Pair binding on a seven-site cluster with eight bonds in the repulsive Hubbard model, over a range of U

The seven sites have one orbital each, and the eight bonds are 1–2–3, 4–5, 6–7, 1–3, 1–4, 1–5 and 1–6. The Hamiltonian is H = −t Σ hᵢⱼ + U Σ nᵢ↑nᵢ↓, where hᵢⱼ = Σσ (c†ᵢσ cⱼσ + h.c.) hops along a bond. Here t = 1, so energies are in units of t.

E(N) is the lowest energy of this finite model with N electrons, and Δ = E(12) + E(10) − 2E(11) is negative when a pair binds. What is its sign throughout 4 ≤ U ≤ 12?

Lower bounds are rounded down (after a tiny safety margin that can shift even round values), intervals where Δ's sign is proved are rounded inwards, and those that contain a change of sign outwards. Percentages come from the printed intervals.

The one-electron levels are −2.732, −1 (twice), 0.732, 1 (twice) and 2, so 11 free electrons leave an open shell, with three in the two orbitals at 1. Values on a grid prove nothing in between, but each E is a minimum of functions linear in U, and so is concave. It therefore lies above the chord through any two lower bounds, between their points, and below the straight line ⟨H(U)⟩ of any one trial state, whose slope is that state's number of doubly occupied sites. The lower bounds below come from verified Cholesky factorizations (the numbers of multiplets are 441 for N = 10, 147 for N = 11 and 49 for N = 12; 0.4 s in all), and the lines from the lowest state at each point, rounded upwards.

U | E(10) ≥ | line above E(10) | E(11) ≥ | line above E(11) | E(12) ≥ | line above E(12)
4 | 6.8652 | −5.4788 + 3.0861U | 11.7917 | −4.566 + 4.0895U | 16.7078 | −3.6446 + 5.0882U
5 | 9.9373 | −5.3638 + 3.0603U | 15.8683 | −4.4584 + 4.0654U | 21.7845 | −3.5489 + 5.0667U
6 | 12.9887 | −5.2742 + 3.0439U | 19.9251 | −4.3698 + 4.0492U | 26.8433 | −3.4668 + 5.0518U
6.9 | 15.7235 | −5.2107 + 3.034U | 23.5645 | −4.3039 + 4.039U | 31.3852 | −3.4038 + 5.0419U
8 | 19.0560 | −5.1493 + 3.0257U | 27.9999 | −3.9999 + 4.0001U | 36.9262 | −3.3386 + 5.0332U
8.4 | 20.2658 | −5.1305 + 3.0234U | 29.5999 | −3.9999 + 4.0001U | 38.9389 | −3.3177 + 5.0306U
12 | 31.1251 | −5.014 + 3.0117U | 43.9999 | −3.9999 + 4.0001U | 56.9999 | −2.9999 + 5.0001U

The lines above the mean of E(10) and E(12) from U = 6.9 and 8 meet at U ≈ 7.44706, at a height of 25.7636. The rival chord, under E(11), is at 25.7703 there and clears both ends too, so Δ < 0 on that whole interval. Between U = 8 and 8.4, the chord under E(11) minus the line −4.24395 + 4.02945U above the mean of E(10) and E(12) goes from 0.00825 to −0.00353, which gives Δ < 0 from 8 up to 8.280. Between U = 8.4 and 8, the chord under the mean of E(10) and E(12) minus the line −3.9999 + 4.0001U above E(11) goes from 0.00141 to −0.0098, which gives Δ > 0 from 8.4 down to 8.35. The points were chosen one at a time, each near the middle of a long stretch that was still open. Using every interval's chords and the lines from its two ends, they decide this much:

point added | proved | share of the range left open
4 and 12 | Δ < 0 on (4, 4.07); Δ > 0 on (10.23, 12) | 77%
8 | Δ < 0 on (4, 4.13) and (7.64, 8.28); Δ > 0 on (8.56, 12) | 47%
6 | Δ < 0 on (4, 4.23), (5.55, 6.81) and (6.97, 8.28); Δ > 0 on (8.56, 12) | 22%
5 | Δ < 0 on (4, 6.81) and (6.97, 8.28); Δ > 0 on (8.56, 12) | 5.5%
8.4 | Δ < 0 on (4, 6.81) and (6.97, 8.29); Δ > 0 on (8.35, 12) | 2.8%
6.9 | Δ < 0 on (4, 8.29); Δ > 0 on (8.35, 12) | 0.75%

Δ changes sign somewhere in 8.29 ≤ U ≤ 8.35. Repulsion alone thus binds a pair here: at U = 6.9, two copies of the cluster gain at least 0.0197 (in units of t) by holding 10 and 12 electrons instead of 11 each.